Moment hierarchy for the spin-2 Heisenberg model on a 1/6-depleted triangular lattice, J = (1, 0.6, 0.2)

Spins 2 sit on an infinite triangular lattice with 1/6 of its sites removed. Its 2D cell has ten sites (A, B1 to B6, C1 to C3), and C2(1,−1) is C2 shifted by (1,−1) cells. Each cell's 24 bonds form three symmetry classes:
class 1, J₁ = 1: A–B1, A–B2, A–B3, A–B4, A–B5, A–B6 (making six-arm stars)
class 2, J₂ = 0.6: B1–B3, B1–B5, B2–B4, B2–B5, B3–B6, B4–B6 (making hexagons)
class 3, J₃ = 0.2: B1–C1, B1–C2, B2–C2(1,−1), B2–C3(0,−1), B3–C2, B3–C3, B4–C1(1,0), B4–C2(1,−1), B5–C1, B5–C3(0,−1), B6–C1(1,0), B6–C3 (making a connected net)
H = Σ J Sᵢ·Sⱼ counts each bond once, with ħ = 1. Bound the ground-state energy per site, e.

Bounds and proved ranges are rounded outwards (lower ends down, upper ends up), and a tiny safety margin can shift even round values. Gaps and percentages come from the printed numbers.

Let c₁, c₂, c₃ be the means of ⟨S·S⟩ over each class. Then e = 0.6 c₁ + 0.36 c₂ + 0.24 c₃. Adding angular momenta shows 6c₁ ≥ −26 on a six-arm star (A, B1, B2, B3, B4, B5, B6), 2c₁ + c₂ ≥ −9 on a triangle (A, B1, B3) and c₂ + 2c₃ ≥ −9 on a triangle (B1, B5, C1). Multiplying by 0.02, 0.24 and 0.12 and summing gives e ≥ −3.7600.

Any state bounds e from above. These repeat a unit along the given cell vectors, perhaps with commuting or disjoint gates on top, so that interval arithmetic can evaluate them on the infinite lattice.
optimized unit | repeated by | e ≤
ten unentangled spins | (1,0) (0,1) | −2.42 + 10⁻⁶
ten spins with 24 commuting gates exp(−iθSᶻSᶻ), one a bond, in local axes | (1,0) (0,1) | −2.6708
two 6-site, one 5-site and three 1-site clusters | (1,0) (1,−2) | −2.6436
one 6-site, one 3-site and one 1-site cluster joined by two 2-site gates | (1,0) (0,1) | −2.6884

The matrix ⟨P†Q⟩ over any list of operators is positive semidefinite in every state. A ground state averaged over symmetries keeps its energy, so entries can be equated under translations and 12 point operations, and many vanish or coincide by spin symmetries and time reversal. Optimizing over the remaining entries, or moments, is a semidefinite program, whose dual certificate is verified in interval arithmetic. Lists are centred on A, B1 and C1, with 1 included, and reach is the sum of an operator's sites' distances from the centre, in bonds. For example, with A, B1, B2 as sites 0 to 2, the matrix's real part, summed over components, includes
P \ Q | S₀ | S₁ | S₂ | iS₀×S₁ | iS₀×S₂
S₀ | 6 | c₁ | c₁ | −c₁ | −c₁
S₁ | c₁ | 6 | ⟨S₁·S₂⟩ | c₁ | 0
S₂ | c₁ | ⟨S₁·S₂⟩ | 6 | 0 | c₁
iS₀×S₁ | −c₁ | c₁ | 0 | 36 − c₁ − ⟨(S₀·S₁)²⟩ | 6⟨S₁·S₂⟩ − Re⟨(S₀·S₁)(S₀·S₂)⟩
iS₀×S₂ | −c₁ | 0 | c₁ | 6⟨S₁·S₂⟩ − Re⟨(S₀·S₁)(S₀·S₂)⟩ | 36 − c₁ − ⟨(S₀·S₂)²⟩

rung | operators added (how many at each centre) | moments | e ≥ | relative gap to −2.6884 | uncertified c₁, c₂, c₃ | seconds
1 | Sᵢ to reach 1 (7+6+5) | 10 | −3.6301 | 35% | −3.50, −1.92, −3.50 | <0.1
2 | Sᵢ to reach 3 (25+30+29) | 58 | −3.6301 | 35% | −3.50, −1.92, −3.50 | <0.1
3 | Sᵢ·Sⱼ on bonds to reach 4 (24+26+26) | 154 | −3.6301 | 35% | −3.50, −1.92, −3.50 | <0.1
4 | Sᵢ×Sⱼ on bonds to reach 5 (36+46+46) | 480 | −2.9205 | 8.6% | −2.62, −2.07, −2.51 | 0.2
5 | rank-2 SᵢSⱼ on bonds to reach 4 (24+26+26) | 480 | −2.9205 | 8.6% | −2.62, −2.07, −2.51 | 0.3
6 | products of spins two steps apart to reach 2 (45+45+42) | 1075 | −2.8394 | 5.6% | −2.50, −2.00, −2.57 | 1
7 | three-spin products to reach 2 (60+40+24) | 1329 | −2.8166 | 4.8% | −2.51, −1.96, −2.52 | 2
8 | Sᵢ to reach 4 (49+50+49); Sᵢ·Sⱼ on bonds to reach 5 (36+46+46); Sᵢ×Sⱼ on bonds to reach 6 (42+58+56); rank-2 SᵢSⱼ on bonds to reach 5 (36+46+46); products of spins two steps apart to reach 4 (171+153+150); three-spin products to reach 3 (132+96+72) | 4390 | −2.8055 | 4.4% | −2.51, −1.97, −2.48 | 28
Rank 2 is the symmetric traceless part of the tensor product, and pairs two steps apart get all three products. Three-spin products live on connected triples, as Sᵢ(Sⱼ·Sₖ) and Sᵢ·(Sⱼ×Sₖ). Here and below, a list inherits the bound of any list that it contains, where that is higher than its own solve gave.

Starting from rung 7's −2.8166, each group of operators is either dropped or extended by one shell, and the extensions' gains were used to choose rung 8:
operators | e ≥ if dropped | next reach (how many) | moments | e ≥ if extended
Sᵢ | −2.8494 | 4 (49+50+49) | 1736 | −2.8156
Sᵢ·Sⱼ on bonds | −2.8286 | 5 (36+46+46) | 1510 | −2.8161
Sᵢ×Sⱼ on bonds | −2.8618 | 6 (42+58+56) | 1523 | −2.8163
rank-2 SᵢSⱼ on bonds | −2.8166 | 5 (36+46+46) | 1510 | −2.8166
products of spins two steps apart | −2.8317 | 3 (81+87+66) | 1678 | −2.8131
three-spin products | −2.8394 | 3 (132+96+72) | 2228 | −2.8109
Dropping Sᵢ×Sⱼ on bonds costs most, 0.0452 or 35% of that rung's gap. Of the extensions that were run, that of three-spin products gains most, 0.0057 or 4.4% of that rung's gap.

Rung 8 raises the −3.7600 worked out above to −2.8055, with a separate certificate that isn't printed. So −2.8055 ≤ e ≤ −2.6884, which is 0.2684 to 0.3855 below the unentangled state's −2.42. Minimizing and maximizing a mean under rung 7 and e ≤ −2.6884 bounds it too.
symmetry-averaged mean | rung 8, uncertified | best trial state | proved range
c₁ | −2.505 | −2.508 | −3.325 to −1.678
c₂ | −1.966 | −1.844 | −3.622 to 0.334
c₃ | −2.477 | −2.166 | −3.437 to −1.460
S·S on A–C1 (2 steps) | 3.587 | not run | ≥ 1.971
S·S on A–B1(1,0) (3 steps) | −1.773 | not run | −2.959 to 0.481
S·S on A–C1(0,1) (4 steps) | 3.200 | not run | ≥ −2.626
S·S on A–A(1,0) (4 steps) | 2.841 | not run | not run

At other values of J₂, rung 7 and a state with commuting gates, its repeating unit and angles chosen afresh for each row, give these bounds, beside the rung's uncertified means:
J₂ | e ≥ | e ≤ | relative gap | c₁ | c₂ | c₃ | S·S on A–C1
0 | −3.6246 | −3.5722 | 1.5% | −4.31 | 3.96 | −4.33 | 3.79
0.2 | −3.1507 | −3.0968 | 1.7% | −4.30 | 3.93 | −4.35 | 3.76
0.4 | −2.7387 | −2.6480 | 3.4% | −3.61 | 1.31 | −3.70 | 3.71
0.8 | −3.1376 | −2.9566 | 6.1% | −1.93 | −3.21 | −1.82 | 3.48
1 | −3.5614 | −3.3442 | 6.5% | −1.59 | −3.79 | −1.40 | 3.36
1.4 | −4.5401 | −4.2505 | 6.8% | −1.20 | −4.28 | −0.92 | 3.20